Certified correlations of the spin-(3/2, ½, ½) Heisenberg trimerized chain with a field along z

Each cell n ∈ ℤ has spins aₙ, bₙ and cₙ of lengths 3/2, ½ and ½ (ħ = 1), and

H = Σₙ [aₙ·bₙ + bₙ·cₙ + 0.5 cₙ·aₙ₊₁ − aᶻₙ − bᶻₙ − cᶻₙ].

Bound the mean of O = cₙ·aₙ₊₁, averaged over n, in every ground state, and then other correlations.

Bounds, including those on probabilities, are rounded outwards (lower ones down, upper ones up). Widths and probabilities come from the printed bounds.

The spectrum of O runs from −1.25 to 0.75. A matrix-product state of bond dimension χ = 32 has energy at most U = −2.7315 per cell. A ground state of H is a trial state for H + tΣₙO, so if that operator's energy is at least L(t), then t⟨O⟩ ≥ L(t) − U.

For t = 0.25, that operator is the sum of the translates of

K = a₂·b₂ + b₂·c₂ + 0.46 c₁·a₂ + 0.29 c₂·a₃ − 0.84 aᶻ₂ − 0.16 aᶻ₃ − bᶻ₂ − 0.72 cᶻ₁ − 0.28 cᶻ₂.

The lowest sectors of K begin at −2.787 for total Sᶻ = ½, −2.8859 for 3/2 and −2.8855 for 5/2. So ⟨O⟩ ≥ (−2.886 + 2.7315)/0.25 ≥ −0.618.

For t = −0.25, take

K = a₂·b₂ + b₂·c₂ + 0.25 c₁·a₂ − aᶻ₂ − bᶻ₂ − 0.39 cᶻ₁ − 0.61 cᶻ₂.

The lowest sectors of K begin at −2.005 for total Sᶻ = 0, −2.858 for 1 and −2.860 for 2. So ⟨O⟩ ≤ (−2.860 + 2.7315)/(−0.25) ≤ 0.514.

Averaged over translations, any state's density matrix on the consecutive sites c₁, a₂, b₂, c₂, a₃, b₃, c₃ (written c₁…c₃) has equal marginals on its first and last four spins. Minimizing the energy over all such matrices, at round values of t picked with hindsight from the optimization below, gives:

t | L(t) | ⟨O⟩
−0.2 | −2.8288 | ≤ 0.487
−0.1 | −2.7784 | ≤ 0.469
−0.05 | −2.7549 | ≤ 0.468
0.005 | −2.73109 | ≥ 0.082
0.01 | −2.72915 | ≥ 0.235
0.02 | −2.73020 | ≥ 0.065

With t optimized for each side (in places only coarsely), and shown rounded, the interval closes as follows. Each row rests on separate certificates, which are not printed. Widths are fractions of the operator's spectral range.

best cluster tried of each length, by L(0) | L(0) | best t found (lower, upper) | ⟨O⟩ | width | time
c₁…c₂ | −2.780 | 0.592, −0.26 | −1.052 to 0.513 | 78% | 0.1 s
c₁…a₃ | −2.754 | 0.195, −0.187 | −0.554 to 0.497 | 53% | 0.4 s
c₁…b₃ | −2.7374 | 0.02143, −0.14 | −0.269 to 0.488 | 38% | 2 s
c₁…c₃ | −2.7332 | 0.01071, −0.085 | 0.243 to 0.467 | 11% | 9 s

Without any U, c₁…c₃ allows −1.25 to 0.75; with U = −2.203 (χ = 1), −1.25 to 0.75; with U = −2.7223 (χ = 2), −0.364 to 0.533.

The same method bounds other means. The last two columns, from the density matrix that gives L(0) and from the trial state, are uncertified.

operator | spectral range | proved on c₁…c₃ | width | at L(0) | trial state
aₙ·bₙ | 2 | −1.061 to −0.972 | 4.5% | −1.019 | −1.022
bₙ·cₙ | 1 | −0.459 to −0.393 | 6.6% | −0.427 | −0.427
cₙ·aₙ₊₁ | 2 | 0.243 to 0.467 | 11% | 0.411 | 0.436
aᶻₙ | 3 | 1.262 to 1.347 | 2.8% | 1.323 | 1.329
bᶻₙ | 1 | −0.246 to −0.191 | 5.5% | −0.220 | −0.224
cᶻₙ | 1 | 0.335 to 0.412 | 7.7% | 0.390 | 0.395
(aᶻₙ)² | 2 | 1.811 to 1.945 | 6.7% | 1.899 | 1.910
aᶻₙbᶻₙ | 1.5 | −0.447 to −0.375 | 4.8% | −0.414 | −0.420
aˣₙbˣₙ + aʸₙbʸₙ | 2 | −0.639 to −0.570 | 3.5% | −0.605 | −0.603

These averages over n have consequences. The spins aₙ and bₙ are entangled for at least some n, as −0.972 < −0.75, the limit for separable states. The spins bₙ and cₙ are entangled for at least some n, as −0.393 < −0.25, and form a singlet with mean probability 64.3 to 70.9%. The term 0.5 cₙ·aₙ₊₁ has a positive mean energy, at least 0.121. The spin aₙ has z component ±3/2 with mean probability 78.0 to 84.8%.